Example 1. Bounds on the energy as the distance changes: AsN at 1.57 Å (singlet), in cc-pVDZ

AsN, with its nuclei 1.57 Å apart along z. We keep 10 electrons in 26 localized RHF/cc-pVDZ orbitals, and freeze 30 core electrons. They are 5 filled, 3 empty valence and 18 outer. We vary the distance, and find the orbitals anew at each point.

At each point H is the Hamiltonian in those orbitals, defined by its integrals rounded to doubles, and E₀ is its lowest singlet energy, in this finite basis and not the continuum. Energies are in millihartree, measured from −2288.54942 hartree. Hartree–Fock means the solution that our iterations reach, which need not be the lowest. Bounds are proved, rounding errors included, and other numbers are only computed. The bounds are rounded outwards, and the windows between them come from the printed numbers. A solve can stop short of its optimum, usually by under 0.1 millihartree, so two solves of the same program can differ slightly.

A lower bound L comes from a semidefinite program that writes H − L as a sum of squares, plus terms that vanish at this electron number and spin. The P, Q and G conditions supply the squares O†O in which O is a sum of terms a_p a_q (P), of terms a†_p a†_q (Q), or of terms a†_p a_q and a constant (G). The T2′ condition supplies (C + u)†(C + u) + (C + v)(C + v)†, whose three-body parts cancel. Here C is a sum of cubic terms a†_p a_q a_r, and u and v are sums of single annihilators. The T1 condition supplies C†C + CC† with C a sum of terms a_p a_q a_r. For a singlet, T1 and T2′ each split by the spin of C, into a doublet and a quartet part. The quartet part of T2′ has no u or v, so it is plain T2. The dual program minimizes the energy over one- and two-electron density matrices that give the vanishing terms a zero mean and no allowed square a negative one. No real state need have these relaxed density matrices. A square's mean is a quadratic form in its coefficients, so each condition says that this form's matrix has no negative eigenvalue. To write it, we normal-order the terms with respect to Hartree–Fock, and count distinct products of spin-orbital operators as orthonormal.

In the tables of lower bounds, each row adds its own conditions to P, Q and G. T2′ there means its doublet part. Some rows restrict the index triples pqr of C, but not u and v. Occupied means filled in Hartree–Fock, and outer orbitals are the empty ones beyond the valence shells. Before the bound comes the lowest eigenvalue of the added matrix at the relaxed density matrices of P, Q and G (in the last row, of T1 and the T2 quartet at those of T2′), in thousandths. A negative eigenvalue is a violation, and any above −0.05 is shown as 0. The charge is the net charge of N, from intrinsic atomic orbitals (built on a minimal ANO-RCC basis), with each outer orbital counted on its own atom.

Upper bounds come from selected-CI trial states of up to about a million determinants. For each state we try two or more choices of orbitals and starting point, suggested by a rough solve with the whole T2′ doublet, and keep the most promising. The number in brackets after each upper bound is the state's second-order perturbation correction, which estimates how far the bound is from the truth, unless the search has missed a lower state. Where a second-order correction has too many terms to sum, we estimate it from a random sample of them. After the rough solve, each solve starts near the trial state's density matrices or from an earlier solution, so a relaxed value that hardly affects the lower bound can stay too close to the trial state's.

To gauge the correlation, we look at some of the strongest pair excitations, which move both electrons of a filled orbital i to an empty one a. Each couples to Hartree–Fock by K = (ia|ia) and lies Δ above it, so mixing in that one alone changes the energy by Δ/2 − √(Δ²/4 + K²). We also test some standard approximations, for the same H, against the bounds, and round them towards the bounds. The Hartree–Fock and coupled-cluster equations have several solutions, and we give the ones that our iterations reach. Our Hartree–Fock solution need not be the lowest, and the approximations' errors depend on it. A leading U means that the method starts from unrestricted Hartree–Fock. Such a method mixes spins, so it may describe a lower state of another spin. We seek an unrestricted Hartree–Fock solution from ten random starts, go on with the most promising, and give it wherever it converges to more than 0.1 below the restricted one. We discard a search that doesn't converge, even if it has already gone far lower.

At 1.38 Å.
Hartree–Fock gives 72.3.
Pair excitations: πy(As–N) → πy*(As–N) has K = 126 and Δ = 640, which give −23.9; σ(As–N) → σ*(As–N) has K = 103 and Δ = 2485, which give −4.3.
Approximations: MP2 −186.1, CCSD −191.7, CCSD(T) −203.3.
The trial state has the natural occupations …, 1.91, 1.91, 0.09, 0.09, … and the charge −0.61, and gives E₀ ≤ −204.1 (−0.83).
conditions | T2′ triples | lowest eigenvalue | E₀ ≥ | window | relaxed charge
P, Q and G alone | 0 | – | −270.0 | 65.9 | −0.58
T1 | – | −14.8 | −263.5 | 59.4 | −0.58
T2 quartet | – | −13.8 | −250.2 | 46.1 | −0.59
T2′ with at least one index occupied | 8315 | −30.4 | −212.2 | 8.1 | −0.60
T2′ with no outer index | 512 | −15.6 | −267.0 | 62.9 | −0.59
T2′ in full | 17576 | −30.9 | −207.5 | 3.4 | −0.61
T2′, T1 and the T2 quartet | – | 0 | −207.5 | 3.4 | −0.61
Too high: MP2 by at least 18.0, CCSD by at least 12.4 and CCSD(T) by at least 0.8.

At 1.57 Å.
Hartree–Fock gives 0.0, and unrestricted −19.6 with ⟨S²⟩ = 0.91.
Pair excitations: πy(As–N) → πy*(As–N) has K = 132 and Δ = 493, which give −33.1; σ(As–N) → σ*(As–N) has K = 118 and Δ = 2011, which give −6.9.
Approximations: MP2 −290.8, CCSD −286.6, CCSD(T) −302.4, UMP2 −227.9, UCCSD −285.6, UCCSD(T) −299.3.
The trial state has the natural occupations …, 1.87, 1.87, 0.12, 0.12, … and the charge −0.46, and gives E₀ ≤ −303.9 (−0.99).
conditions | T2′ triples | lowest eigenvalue | E₀ ≥ | window | relaxed charge
P, Q and G alone | 0 | – | −376.0 | 72.1 | −0.44
T1 | – | −17.9 | −369.5 | 65.6 | −0.44
T2 quartet | – | −15.7 | −355.8 | 51.9 | −0.44
T2′ with at least one index occupied | 8315 | −32.8 | −314.5 | 10.6 | −0.46
T2′ with no outer index | 512 | −21.2 | −372.3 | 68.4 | −0.44
T2′ in full | 17576 | −33.6 | −308.3 | 4.4 | −0.46
T2′, T1 and the T2 quartet | – | −0.2 | −308.3 | 4.4 | −0.46
Too high: MP2 by at least 13.1, CCSD by at least 17.3, CCSD(T) by at least 1.5, UMP2 by at least 76.0, UCCSD by at least 18.3 and UCCSD(T) by at least 4.6.

At 1.80 Å.
Hartree–Fock gives 48.0, and unrestricted −31.4 with ⟨S²⟩ = 1.53.
Pair excitations: πy(As–N) → πy*(As–N) has K = 141 and Δ = 356, which give −49.1; σ(As–N) → σ*(As–N) has K = 130 and Δ = 1450, which give −11.6.
Approximations: MP2 −297.3, CCSD −271.2, CCSD(T) −294.1, UMP2 −211.5, UCCSD −270.8, UCCSD(T) −286.5.
The trial state has the natural occupations …, 1.81, 1.81, 0.19, 0.19, … and the charge −0.33, and gives E₀ ≤ −297.3 (−1.2).
conditions | T2′ triples | lowest eigenvalue | E₀ ≥ | window | relaxed charge
P, Q and G alone | 0 | – | −377.7 | 80.4 | −0.31
T1 | – | −20.6 | −371.3 | 74.0 | −0.31
T2 quartet | – | −15.3 | −357.6 | 60.3 | −0.31
T2′ with at least one index occupied | 8315 | −38.4 | −311.9 | 14.6 | −0.32
T2′ with no outer index | 512 | −27.4 | −373.1 | 75.8 | −0.31
T2′ in full | 17576 | −39.9 | −303.3 | 6.0 | −0.32
T2′, T1 and the T2 quartet | – | −0.3 | −303.3 | 6.0 | −0.32
Too high: CCSD by at least 26.1, CCSD(T) by at least 3.2, UMP2 by at least 85.8, UCCSD by at least 26.5 and UCCSD(T) by at least 10.8. Between the bounds or within 0.1 of them: MP2.

At 2.10 Å.
Hartree–Fock gives 170.2, and unrestricted −9.0 with ⟨S²⟩ = 2.10.
Pair excitations: πx(As–N) → πx*(As–N) has K = 152 and Δ = 232, which give −75.2; σ(As–N) → σ*(As–N) has K = 136 and Δ = 934, which give −19.4.
Approximations: MP2 −270.5, CCSD −198.3, CCSD(T) −234.9, UMP2 −169.6, UCCSD −215.5, UCCSD(T) −225.4.
The trial state has the natural occupations …, 1.63, 1.63, 0.36, 0.36, … and the charge −0.20, and gives E₀ ≤ −241.1 (−1.3).
conditions | T2′ triples | lowest eigenvalue | E₀ ≥ | window | relaxed charge
P, Q and G alone | 0 | – | −329.9 | 88.8 | −0.20
T1 | – | −23.7 | −324.0 | 82.9 | −0.20
T2 quartet | – | −12.6 | −311.5 | 70.4 | −0.20
T2′ with at least one index occupied | 8315 | −46.4 | −261.6 | 20.5 | −0.20
T2′ with no outer index | 512 | −34.8 | −324.6 | 83.5 | −0.20
T2′ in full | 17576 | −48.6 | −249.3 | 8.2 | −0.20
T2′, T1 and the T2 quartet | – | −0.3 | −249.3 | 8.2 | −0.20
Too low: MP2 by at least 21.2. Too high: CCSD by at least 42.8, CCSD(T) by at least 6.2, UMP2 by at least 71.5, UCCSD by at least 25.6 and UCCSD(T) by at least 15.7.

At 2.45 Å.
Hartree–Fock gives 301.0, and unrestricted −2.3 with ⟨S²⟩ = 2.69.
Pair excitations: πx(As–N) → πx*(As–N) has K = 152 and Δ = 215, which give −78.7; σ(As–N) → σ*(As–N) has K = 95 and Δ = 945, which give −9.5.
Approximations: MP2 −168.4, CCSD −127.6, CCSD(T) −211.5, UMP2 −140.6, UCCSD −179.3, UCCSD(T) −184.3.
The trial state has the natural occupations …, 1.34, 1.34, 0.65, 0.65, … and the charge −0.10, and gives E₀ ≤ −193.9 (−1.1).
conditions | T2′ triples | lowest eigenvalue | E₀ ≥ | window | relaxed charge
P, Q and G alone | 0 | – | −281.3 | 87.4 | −0.12
T1 | – | −30.4 | −276.6 | 82.7 | −0.12
T2 quartet | – | −25.6 | −264.2 | 70.3 | −0.12
T2′ with at least one index occupied | 8315 | −67.0 | −218.2 | 24.3 | −0.12
T2′ with no outer index | 512 | −54.9 | −276.2 | 82.3 | −0.12
T2′ in full | 17576 | −70.6 | −201.8 | 7.9 | −0.12
T2′, T1 and the T2 quartet | – | −0.1 | −201.8 | 7.9 | −0.12
Too low: CCSD(T) by at least 9.7. Too high: MP2 by at least 25.5, CCSD by at least 66.3, UMP2 by at least 53.3, UCCSD by at least 14.6 and UCCSD(T) by at least 9.6.

At 2.85 Å.
Hartree–Fock gives 384.4, and unrestricted −5.4 with ⟨S²⟩ = 2.91.
Pair excitations: πx(As–N) → πx*(As–N) has K = 136 and Δ = 285, which give −54.5; s(N) → πy*(As–N) has K = 104 and Δ = 1115, which give −9.6.
Approximations: MP2 −26.2, CCSD 118.0, CCSD(T) 0.6, UMP2 −135.3, UCCSD −167.6, UCCSD(T) −169.9.
The trial state has the natural occupations …, 1.13, 1.13, 0.86, 0.86, … and the charge −0.04, and gives E₀ ≤ −174.5 (−0.41).
conditions | T2′ triples | lowest eigenvalue | E₀ ≥ | window | relaxed charge
P, Q and G alone | 0 | – | −250.3 | 75.8 | −0.07
T1 | – | −44.1 | −246.5 | 72.0 | −0.06
T2 quartet | – | −45.1 | −234.9 | 60.4 | −0.06
T2′ with at least one index occupied | 8315 | −103.0 | −197.6 | 23.1 | −0.06
T2′ with no outer index | 512 | −94.3 | −246.1 | 71.6 | −0.07
T2′ in full | 17576 | −109.1 | −179.3 | 4.8 | −0.06
T2′, T1 and the T2 quartet | – | 0 | −179.3 | 4.8 | −0.06
Too high: MP2 by at least 148.3, CCSD by at least 292.5, CCSD(T) by at least 175.1, UMP2 by at least 39.2, UCCSD by at least 6.9 and UCCSD(T) by at least 4.6.

At 3.45 Å.
Hartree–Fock gives 443.6, and unrestricted −7.5 with ⟨S²⟩ = 2.99.
Pair excitations: πx(As–N) → πx*(As–N) has K = 131 and Δ = 326, which give −46.1; pz(N) → πy*(As–N) has K = 28 and Δ = 50, which give −12.5.
Approximations: MP2 16.1, CCSD 137.5, CCSD(T) −26.5, UMP2 −134.2, UCCSD −165.1, UCCSD(T) −166.6.
The trial state has the natural occupations …, 1.03, 1.03, 0.95, 0.95, … and the charge −0.01, and gives E₀ ≤ −167.8 (−0.15).
conditions | T2′ triples | lowest eigenvalue | E₀ ≥ | window | relaxed charge
P, Q and G alone | 0 | – | −231.0 | 63.2 | −0.04
T1 | – | −54.8 | −228.5 | 60.7 | −0.03
T2 quartet | – | −59.9 | −218.2 | 50.4 | −0.03
T2′ with at least one index occupied | 8315 | −120.5 | −188.2 | 20.4 | −0.04
T2′ with no outer index | 512 | −112.4 | −228.4 | 60.6 | −0.03
T2′ in full | 17576 | −126.5 | −170.7 | 2.9 | −0.02
T2′, T1 and the T2 quartet | – | −0.1 | −170.7 | 2.9 | −0.02
Too high: MP2 by at least 183.9, CCSD by at least 305.3, CCSD(T) by at least 141.3, UMP2 by at least 33.6, UCCSD by at least 2.7 and UCCSD(T) by at least 1.2.

The best bounds put the energy relative to 1.57 Å in these intervals.
point | at least | at most
1.38 Å | 96.4 | 104.2
1.80 Å | 0.6 | 11.0
2.10 Å | 54.6 | 67.2
2.45 Å | 102.1 | 114.4
2.85 Å | 124.6 | 133.8
3.45 Å | 133.2 | 140.5
They prove that 1.57 Å is the lowest of these points.

Example 2. Bounds on the energy as C–N changes: aminocarbene, in cc-pVDZ

The definitions and methods carry over from above, with every symbol now referring to this example.

Aminocarbene (CH₃N, SMILES [CH]N). Its nuclei are fixed at these points, in Å:
C 0.189 −0.753 0
N −0.027 0.523 0
H3 −0.777 −1.298 0
H4 −0.934 1.004 0
H5 0.769 1.15 0
We keep 12 electrons in 41 localized RHF/cc-pVDZ orbitals, and freeze 4 core electrons. They are 6 filled, 5 empty valence and 30 outer. We vary C–N, and find the orbitals anew at each point.

Energies are in millihartree, measured from −93.98894 hartree.

In the tables of lower bounds, each row adds its own conditions to P, Q and G. Before the bound comes the lowest eigenvalue of the added matrix at the relaxed density matrices of P, Q and G, in thousandths. The charge is the net charge of C and H3, from intrinsic atomic orbitals (built on a minimal ANO-RCC basis), with each outer orbital counted on its own atom.

Our Hartree–Fock solution need not be the lowest, and the approximations' errors depend on it.

At 1.30 Å.
Hartree–Fock gives 0.0.
Pair excitations: σ(N–H4) → σ*(N–H4) has K = 167 and Δ = 1864, which give −14.8; σ(N–H5) → σ*(N–H5) has K = 166 and Δ = 1879, which give −14.6.
Approximations: MP2 −289.6, CCSD −316.9, CCSD(T) −326.3.
The trial state has the natural occupations …, 1.94, 1.94, 0.06, 0.03, … and the charge −0.22, and gives E₀ ≤ −320.9 (−5.6).
conditions | T2′ triples | lowest eigenvalue | E₀ ≥ | window | relaxed charge
P, Q and G alone | 0 | – | −415.7 | 94.8 | −0.21
T1 | – | −13.3 | −405.9 | 85.0 | −0.21
T2 quartet | – | −9.5 | −388.0 | 67.1 | −0.22
T2′ with at least two indices occupied | 3996 | −14.7 | −380.0 | 59.1 | −0.21
T2′ with at most one outer index | 12221 | −24.0 | −349.2 | 28.3 | −0.21
T2′ in full | 68921 | −32.3 | −330.0 | 9.1 | −0.22
Too high: MP2 by at least 31.3 and CCSD by at least 4.0. Between the bounds or within 0.1 of them: CCSD(T).

At 1.50 Å, where the nuclei that differ from the full geometry above are at C 0.223 −0.956 0; H3 −0.743 −1.5 0.
Hartree–Fock gives 30.0, and unrestricted 28.3 with ⟨S²⟩ = 0.27.
Pair excitations: σ(N–H4) → σ*(N–H4) has K = 165 and Δ = 1866, which give −14.5; σ(N–H5) → σ*(N–H5) has K = 165 and Δ = 1894, which give −14.3.
Approximations: MP2 −264.2, CCSD −293.4, CCSD(T) −304.6, UMP2 −257.8, UCCSD −293.0, UCCSD(T) −304.2.
The trial state has the natural occupations …, 1.93, 1.93, 0.08, 0.04, … and the charge −0.15, and gives E₀ ≤ −299.7 (−5.3).
conditions | T2′ triples | lowest eigenvalue | E₀ ≥ | window | relaxed charge
P, Q and G alone | 0 | – | −394.9 | 95.2 | −0.17
T1 | – | −15.0 | −385.1 | 85.4 | −0.17
T2 quartet | – | −11.0 | −367.6 | 67.9 | −0.17
T2′ with at least two indices occupied | 3996 | −17.6 | −362.0 | 62.3 | −0.17
T2′ with at most one outer index | 12221 | −27.8 | −328.4 | 28.7 | −0.15
T2′ in full | 68921 | −36.0 | −309.2 | 9.5 | −0.16
Too high: MP2 by at least 35.5, CCSD by at least 6.3, UMP2 by at least 41.9 and UCCSD by at least 6.7. Between the bounds or within 0.1 of them: CCSD(T) and UCCSD(T).

At 1.80 Å, where the nuclei that differ from the full geometry above are at C 0.274 −1.251 0; H3 −0.693 −1.796 0.
Hartree–Fock gives 115.8, and unrestricted 107.7 with ⟨S²⟩ = 0.53.
Pair excitations: σ(C–N) → σ*(C–N) has K = 158 and Δ = 1248, which give −19.7; σ(N–H4) → σ*(N–H4) has K = 165 and Δ = 1836, which give −14.7.
Approximations: MP2 −183.0, CCSD −215.8, CCSD(T) −231.2, UMP2 −174.0, UCCSD −215.1, UCCSD(T) −230.4.
The trial state has the natural occupations …, 1.91, 1.90, 0.12, 0.08, … and the charge −0.06, and gives E₀ ≤ −227.2 (−5.6).
conditions | T2′ triples | lowest eigenvalue | E₀ ≥ | window | relaxed charge
P, Q and G alone | 0 | – | −326.1 | 98.9 | −0.11
T1 | – | −18.0 | −315.9 | 88.7 | −0.11
T2 quartet | – | −17.0 | −298.9 | 71.7 | −0.11
T2′ with at least two indices occupied | 3996 | −21.6 | −297.4 | 70.2 | −0.11
T2′ with at most one outer index | 12221 | −36.5 | −258.3 | 31.1 | −0.08
T2′ in full | 68921 | −44.6 | −238.6 | 11.4 | −0.08
Too high: MP2 by at least 44.2, CCSD by at least 11.4, UMP2 by at least 53.2 and UCCSD by at least 12.1. Between the bounds or within 0.1 of them: CCSD(T) and UCCSD(T).

At 2.15 Å, where the nuclei that differ from the full geometry above are at C 0.333 −1.597 0; H3 −0.634 −2.141 0.
Hartree–Fock gives 206.4, and unrestricted 143.5 with ⟨S²⟩ = 0.99.
Pair excitations: σ(C–N) → σ*(C–N) has K = 136 and Δ = 1126, which give −16.2; σ(N–H4) → σ*(N–H4) has K = 162 and Δ = 1715, which give −15.2.
Approximations: MP2 −95.3, CCSD −133.9, CCSD(T) −157.9, UMP2 −91.8, UCCSD −141.2, UCCSD(T) −152.4.
The trial state has the natural occupations …, 1.86, 1.76, 0.24, 0.13, … and the charge −0.05, and gives E₀ ≤ −157.1 (−6.9).
conditions | T2′ triples | lowest eigenvalue | E₀ ≥ | window | relaxed charge
P, Q and G alone | 0 | – | −263.0 | 105.9 | −0.09
T1 | – | −25.7 | −252.9 | 95.8 | −0.10
T2 quartet | – | −23.8 | −235.9 | 78.8 | −0.09
T2′ with at least two indices occupied | 3996 | −23.8 | −238.3 | 81.2 | −0.10
T2′ with at most one outer index | 12221 | −45.0 | −194.0 | 36.9 | −0.06
T2′ in full | 68921 | −53.5 | −173.2 | 16.1 | −0.06
Too high: MP2 by at least 61.8, CCSD by at least 23.2, UMP2 by at least 65.3, UCCSD by at least 15.9 and UCCSD(T) by at least 4.7. Between the bounds or within 0.1 of them: CCSD(T).

At 2.60 Å, where the nuclei that differ from the full geometry above are at C 0.408 −2.04 0; H3 −0.559 −2.584 0.
Hartree–Fock gives 290.1, and unrestricted 146.7 with ⟨S²⟩ = 1.22.
Pair excitations: sp(C) → pz(C) has K = 95 and Δ = 515, which give −17.0; σ(N–H4) → σ*(N–H4) has K = 157 and Δ = 1659, which give −14.7.
Approximations: MP2 −18.5, CCSD −61.5, CCSD(T) −96.5, UMP2 −74.7, UCCSD −122.3, UCCSD(T) −127.6.
The trial state has the natural occupations …, 1.92, 1.25, 0.73, 0.07, … and the charge −0.07, and gives E₀ ≤ −121.5 (−9.4).
conditions | T2′ triples | lowest eigenvalue | E₀ ≥ | window | relaxed charge
P, Q and G alone | 0 | – | −222.3 | 100.8 | −0.07
T1 | – | −24.4 | −213.9 | 92.4 | −0.08
T2 quartet | – | −25.0 | −196.9 | 75.4 | −0.07
T2′ with at least two indices occupied | 3996 | −17.3 | −201.3 | 79.8 | −0.07
T2′ with at most one outer index | 12221 | −45.5 | −157.0 | 35.5 | −0.05
T2′ in full | 68921 | −55.5 | −137.7 | 16.2 | −0.05
Too high: MP2 by at least 103.0, CCSD by at least 60.0, CCSD(T) by at least 25.0 and UMP2 by at least 46.8. Between the bounds or within 0.1 of them: UCCSD and UCCSD(T).

At 3.20 Å, where the nuclei that differ from the full geometry above are at C 0.508 −2.632 0; H3 −0.458 −3.176 0.
Hartree–Fock gives 361.4. Our unrestricted search doesn't converge to a solution more than 0.1 lower here, so we discard it, however low it has gone.
Pair excitations: sp(C) → pz(C) has K = 97 and Δ = 519, which give −17.5; σ(C–N) → σ*(C–N) has K = 125 and Δ = 980, which give −15.7.
Approximations: MP2 28.7, CCSD −23.9, CCSD(T) −69.8.
The trial state has the natural occupations …, 1.92, 1.05, 0.94, 0.06, … and the charge −0.02, and gives E₀ ≤ −118.0 (−5.0).
conditions | T2′ triples | lowest eigenvalue | E₀ ≥ | window | relaxed charge
P, Q and G alone | 0 | – | −205.1 | 87.1 | −0.03
T1 | – | −18.2 | −198.4 | 80.4 | −0.02
T2 quartet | – | −22.6 | −181.4 | 63.4 | −0.03
T2′ with at least two indices occupied | 3996 | −14.9 | −188.1 | 70.1 | −0.03
T2′ with at most one outer index | 12221 | −44.1 | −144.4 | 26.4 | −0.01
T2′ in full | 68921 | −52.8 | −127.9 | 9.9 | −0.02
Too high: MP2 by at least 146.7, CCSD by at least 94.1 and CCSD(T) by at least 48.2.

The best bounds put the energy relative to 1.30 Å in these intervals.
point | at least | at most
1.50 Å | 11.7 | 30.3
1.80 Å | 82.3 | 102.8
2.15 Å | 147.7 | 172.9
2.60 Å | 183.2 | 208.5
3.20 Å | 193.0 | 212.0
They prove that 1.30 Å is the lowest of these points.